Ground-state conditions on ⟨X⟩ for the transverse-field Ising ferromagnet on the anisotropic honeycomb lattice, J = (−0.3, −1), h = 0.5

Spins 1/2 with Pauli matrices X, Y, Z sit on the infinite anisotropic honeycomb lattice. Its 2D cell has two sites (A1, A2), and A2(−1,0) is A2 shifted by (−1,0) cells. Each cell's three bonds form two symmetry classes:
class 1, J₁ = −0.3: A1–A2, A1–A2(−1,0) (making chains)
class 2, J₂ = −1: A1–A2(0,−1) (making dimers)
H = Σ J ZᵢZⱼ − h Σ Xᵢ counts each bond once, with h = 0.5. Bound x, the mean of ⟨X⟩ over the sites, from both sides, for every periodic state that has the least energy per site, e.

Bounds and ranges are rounded outwards (lower ends down, upper ends up). Widths and percentages come from the printed numbers.

Let z₁, z₂ be the means of ⟨ZZ⟩ over each class and x that of ⟨X⟩ over the sites. Then e = −0.3 z₁ − 0.5 z₂ − 0.5 x. A ground state is stationary, ⟨[H, O]⟩ = 0 for any local O. It is also stable, ⟨P†[H, P]⟩ ≥ 0, as no local operator P can lower its energy (Bratteli–Kishimoto–Robinson). Both conditions are linear in the state, so they survive averaging over symmetries.

Call A1 site 0 and its neighbours A2, A2(−1,0), A2(0,−1) sites 1 to 3. Then
  [H, Z₀]/2i = 0.5 Y₀
  [H, Y₀]/2i = −0.5 Z₀ + 0.3 X₀Z₁ + 0.3 X₀Z₂ + X₀Z₃
For P = aZ₀ + ibY₀, stability reads a²(0.5 x) + 2ab(0.5) + b²(0.5 x + 0.6 z₁ + z₂) ≥ 0 for all real a and b. So x > 0 and, since |⟨ZZ⟩| ≤ 1, the determinant gives 0.5 x² + 1.6 x ≥ 0.5. That alone proves x ≥ 0.286.
Stationarity of Y₀Z₁, with equivalent strings merged, is
  0.3 x + 0.5 ⟨Y₀Y₁⟩ − 0.5 z₁ + 0.3 ⟨X₀Z₁Z₂⟩ + ⟨X₀Z₁Z₃⟩ = 0.

Any state bounds e from above. These repeat a unit along the given cell vectors, perhaps with commuting or disjoint gates on top, so that interval arithmetic can evaluate them on the infinite lattice.
optimized unit | repeated by | e ≤
two unentangled spins | (1,0) (0,1) | −0.8781
two spins with 3 commuting gates exp(−iθSᶻSᶻ), one a bond, in local axes | (1,0) (0,1) | −0.8801
one 16-site cluster | (3,−2) (1,2) | −0.8801
one 16-site cluster joined by four 4-site gates | (2,0) (2,−4) | −0.8802

The matrix ⟨P†Q⟩ over any list of operators is positive semidefinite in every state. A ground state averaged over symmetries keeps its energy, so entries can be equated under translations and 4 point operations, and many vanish or coincide by spin symmetries and time reversal. Optimizing over the remaining entries, or moments, is a semidefinite program, whose dual certificate is verified in interval arithmetic. The list is centred on A1, with 1 included, and reach is the sum of an operator's sites' distances from the centre, in bonds. This positivity uses X, Y, Z to reach 3 (57); H's own bond strings to reach 7 (36); other Pauli strings on bonds to reach 3 (72); products of spins two steps apart to reach 2 (81). Stability uses X, Y, Z to reach 3 (57); bond strings to reach 1 (27). The equations come from those short products O of two listed operators whose commutator needs no new moment. Each row minimizes and maximizes x, and also e where no trial energy is assumed.
row | constraints | moments | equations | x | width, of the possible 2 | e | seconds for x
1 | positivity, and e at most the unentangled state's | 1319 | 0 | 0.270 to 0.403 | 6.7% | ≥ −0.8810 | 3
2 | positivity, and e at most the best trial state's | 1319 | 0 | 0.302 to 0.370 | 3.4% | ≥ −0.8810 | 3
3 | positivity and stationarity, with no trial state | 1319 | 66 | −0.680 to 0.680 | 68% | −0.8809 to 0.8809 | 2
4 | row 3, and stability for P on one site | 1319 | 66 | 0.312 to 0.680 | 18% | −0.8809 to −0.5548 | 3
5 | row 3, and stability for sums of one-site operators | 1358 | 83 | 0.316 to 0.675 | 18% | −0.8809 to −0.6092 | 4
6 | row 5, with bond strings in those sums | 1484 | 131 | 0.329 to 0.658 | 16% | −0.8809 to −0.7315 | 6
7 | row 6 without stationarity | 1484 | 0 | 0.328 to 0.672 | 17% | −0.8810 to −0.7235 | 5
8 | row 6, and e at most the best trial state's | 1484 | 131 | 0.329 to 0.342 | 0.65% | ≥ −0.8809 | 6
9 | row 8 with longer lists | 3549 | 283 | 0.329 to 0.336 | 0.35% | ≥ −0.8806 | 57

Row 9 takes X, Y, Z to reach 5 (138); three-spin products to reach 2 (81) for positivity and X, Y, Z to reach 4 (93) for stability. The trial energy alone (row 2) leaves a window of 0.068, stability and stationarity alone (row 6) leave 0.329, and together (row 8) they leave 0.013. With no wavefunction at all, the conditions prove e ≤ −0.7315, which is weaker than even the unentangled state.

The rows' certificates aren't printed. Row 9 gives the best lower bound on e, and a trial state the best upper one. So −0.8806 ≤ e ≤ −0.8802. Quantum Monte Carlo on 968 sites at temperature 1/10 gives an uncertified −0.8802 ± 0.0002.
The result is 0.329 ≤ x ≤ 0.336, from row 9. The unentangled state has 0.312, which is ruled out, and the best trial state has 0.330. Row 8 also bounds other symmetry-averaged means:
mean | proved range
z₁ | 0.875 to 0.887
z₂ | 0.893 to 0.900
ZZ on A1–A1(1,0) (2 steps apart) | 0.869 to 0.886
ZZ on A1–A1(0,1) (2 steps apart) | 0.873 to 0.886
ZZ on A1–A2(1,−1) (3 steps apart) | 0.869 to 0.886
ZZ on A1–A2(−1,1) (3 steps apart) | 0.866 to 0.887

At other fields, row 6 needs no trial state to give:
h | x | e | width of e's range, relative to its lower end
0.1 | 0.062 to 0.227 | −0.8032 to −0.5129 | 36%
0.3 | 0.191 to 0.509 | −0.8285 to −0.5968 | 28%
0.7 | 0.483 to 0.760 | −0.9641 to −0.8881 | 7.9%
0.9 | 0.657 to 0.833 | −1.0827 to −1.0557 | 2.5%
1.3 | 0.905 to 0.915 | −1.4140 to −1.4125 | 0.11%